Ground-state bootstrap of a soft mode with two components

On the whole of ℝ², with ħ = 1, H = ½(p_x² + p_y²) + V and
  V = 2(x² + y²) − 0.5(x² + y²)² + x²y² + 0.1(x² + y²)³ − 0.5x − 0.5x².
Bound the ground energy E₀ on both sides.

Bounds, including derived ones, are rounded outwards (lower ones down, upper ones up). Widths, growth factors and percentages come from the printed numbers, and keep two significant digits.

Expanded, V = 0.1x⁶ + 0.3x⁴y² + 0.3x²y⁴ + 0.1y⁶ − 0.5x⁴ − 0.5y⁴ + 1.5x² + 2y² − 0.5x. The ground state is invariant under y → −y. The partial derivatives of V are
  V_x = 0.6x⁵ + 1.2x³y² + 0.6xy⁴ − 2x³ + 3x − 0.5
  V_y = 0.6x⁴y + 1.2x²y³ + 0.6y⁵ − 2y³ + 4y
Stationarity, ⟨[H, O]⟩ = 0, gives
  O = xp_x: ⟨p_x²⟩ = 0.6⟨x⁶⟩ + 1.2⟨x⁴y²⟩ + 0.6⟨x²y⁴⟩ − 2⟨x⁴⟩ + 3⟨x²⟩ − 0.5⟨x⟩
  O = yp_y: ⟨p_y²⟩ = 0.6⟨x⁴y²⟩ + 1.2⟨x²y⁴⟩ + 0.6⟨y⁶⟩ − 2⟨y⁴⟩ + 4⟨y²⟩
  O = p_x: 0.6⟨x⁵⟩ + 1.2⟨x³y²⟩ + 0.6⟨xy⁴⟩ − 2⟨x³⟩ + 3⟨x⟩ − 0.5 = 0
So E₀ = ⟨ε⟩, with ε = 0.4x⁶ + 1.2x⁴y² + 1.2x²y⁴ + 0.4y⁶ − 1.5x⁴ − 1.5y⁴ + 3x² + 4y² − 0.75x.

Every state has ⟨O†O⟩ ≥ 0, and the ground state also has ⟨O†[H, O]⟩ ≥ 0, as O cannot lower its energy. For O = ∂_x + W, with a polynomial W, these are ⟨P⟩ ≥ 0 and ⟨N⟩ ≥ 0, where
  P = xV_x + W² − W_x, N = ½V_xx − 2WV_x + 0.5|∇W|², and likewise in the other variables.

From below:
  O = ∂_x − 0.34 + 1.5x − 0.04x² − 0.01y² − 0.12x³ + 0.18xy²: P₁ = 0.6144x⁶ + 1.1568x⁴y² + 0.6324x²y⁴ + 0.0096x⁵ − 0.012x³y² − 0.0036xy⁴ − 2.3584x⁴ + 0.5408x²y² + 0.0001y⁴ − 0.0384x³ − 0.1524xy² + 5.6372x² − 0.1732y² − 1.44x − 1.3844
  O = ∂_y + 1.9y + 0.04xy + 0.17x²y − 0.17y³: P₂ = 0.6289x⁴y² + 1.1422x²y⁴ + 0.6289y⁶ + 0.0136x³y² − 0.0136xy⁴ + 0.6476x²y² − 2.646y⁴ + 0.152xy² − 0.17x² + 8.12y² − 0.04x − 1.9
  ε − 0.496P₁ − 0.489P₂ − 0.003V_x = 0.0952576x⁶ + 0.3186951x⁴y² + 0.3277938x²y⁴ + 0.0924679y⁶ − 0.0065616x⁵ − 0.0042984x³y² + 0.006636xy⁴ − 0.3302336x⁴ − 0.5849132x²y² − 0.2061556y⁴ + 0.0250464x³ + 0.0012624xy² + 0.2870788x² + 0.1152272y² − 0.0252x + 1.6172624
This equals 1.614 + Σ vᵀGv, where the positive pivots of G's Gaussian elimination show that it is a sum of squares:
  v = (xy², x³, x², x, 1), G = [0.1815738, 0.12333255, −0.0016182, −0.2154626, 0.0056512; 0.12333255, 0.0952576, −0.0032808, −0.1656, 0.007285; −0.0016182, −0.0032808, 0.0009664, 0.0052382, −0.0007595; −0.2154626, −0.1656, 0.0052382, 0.2885978, −0.0126; 0.0056512, 0.007285, −0.0007595, −0.0126, 0.0032624], pivots ≈ 0.18, 0.011, 5.4×10⁻⁴, 4.5×10⁻⁴, 0.0020
  v = (y³, x²y, xy, y), G = [0.0924679, 0.07311, 0.003318, −0.1030778; 0.07311, 0.07203, −0.000531, −0.08156; 0.003318, −0.000531, 0.009132, −0.00502; −0.1030778, −0.08156, −0.00502, 0.1152272], pivots ≈ 0.092, 0.014, 0.0083, 1.1×10⁻⁴
Hence E₀ ≥ 1.614.

Give weight 1 to x and y and weight 3 to each momentum. Both conditions, for all O up to a total weight, and stationarity, for products of two such O, form a semidefinite program in the moments. Its least and greatest ⟨H⟩ bound E₀, and its duals are checked exactly. The width between the bounds is relative to the zero-point energy, E₀ − min V ≈ 1.72.

constraints | free moments | lower | upper | width | seconds
⟨V⟩ with position moments only | 15 | −0.0421 | none | — | 0.02
weight 3, without ⟨O†[H, O]⟩ ≥ 0 | 14 | 1.620 | none | — | 0.03
weight 3 (12 operators) | 19 | 1.620 | 2.06 | 0.26 | 0.06
weight 4 (21 operators) | 34 | 1.6689 | 1.737 | 0.040 | 0.1
weight 5 (33 operators) | 52 | 1.67698 | 1.6797 | 0.0016 | 0.3
weight 6 (51 operators) | 70 | 1.677287 | 1.67742 | 7.7×10⁻⁵ | 1
weight 7 (75 operators) | 97 | 1.67730427 | 1.6773056 | 7.7×10⁻⁷ | 3
weight 8 (105 operators) | 130 | 1.67730433 | 1.67730435 | 1.2×10⁻⁸ | 11

Trial states give E₀ ≤ 1.6825 (Hartree product) and E₀ ≤ 1.67730434 (44 oscillator states a variable). The bootstrap's upper bound passes the first at weight 5.

With constraints left out at weight 5, each bound's distance from the opposite end of the best interval, [1.67730433, 1.67730434], grows by the factor in brackets:

restriction | lower | upper
momenta appear in no product | 1.6747 (×8.0) | 1.92 (×100)
no O above weight 3 mixes variables | 1.666 (×35) | 1.743 (×27)
⟨O†O⟩ only to weight 4 | 1.6693 (×25) | 1.732 (×23)
no O of weight 5 acts on x | 1.6712 (×19) | 1.717 (×17)
no O of weight 5 acts on y | 1.6730 (×13) | 1.697 (×8.2)

The same constraints bound other means. The further columns are uncertified.

mean of | certified at weight 5 | a loose optimum at weight 3, without ⟨O†[H, O]⟩ ≥ 0 | Hartree product state
x | [0.2120, 0.2149] | 0.26 | 0.21
x² | [0.3701, 0.3735] | 0.44 | 0.36
y² | [0.26611, 0.26695] | 0.28 | 0.26
x²y² | [0.0896, 0.0908] | 0.11 | 0.096
x⁴ | [0.4023, 0.4106] | 0.58 | 0.39
p_x² | [0.7697, 0.7734] | 0.68 | 0.78

The covariance of x² and y² is in [−0.0102, −0.0076], so they are anticorrelated. O = y − 0.04xy − 0.07x²y + 0.01y³ has zero mean, ⟨O[H, O]⟩ ≤ 0.4768 and ⟨O²⟩ ≥ 0.2543, so E₁ − E₀ ≤ 1.875 (diagonalization gives 1.530). A Gaussian with variances 0.32 and 0.26, centred at (0.21, 0), gives E₀ ≤ 1.68389, above the best upper bound by 0.38% of the zero-point energy.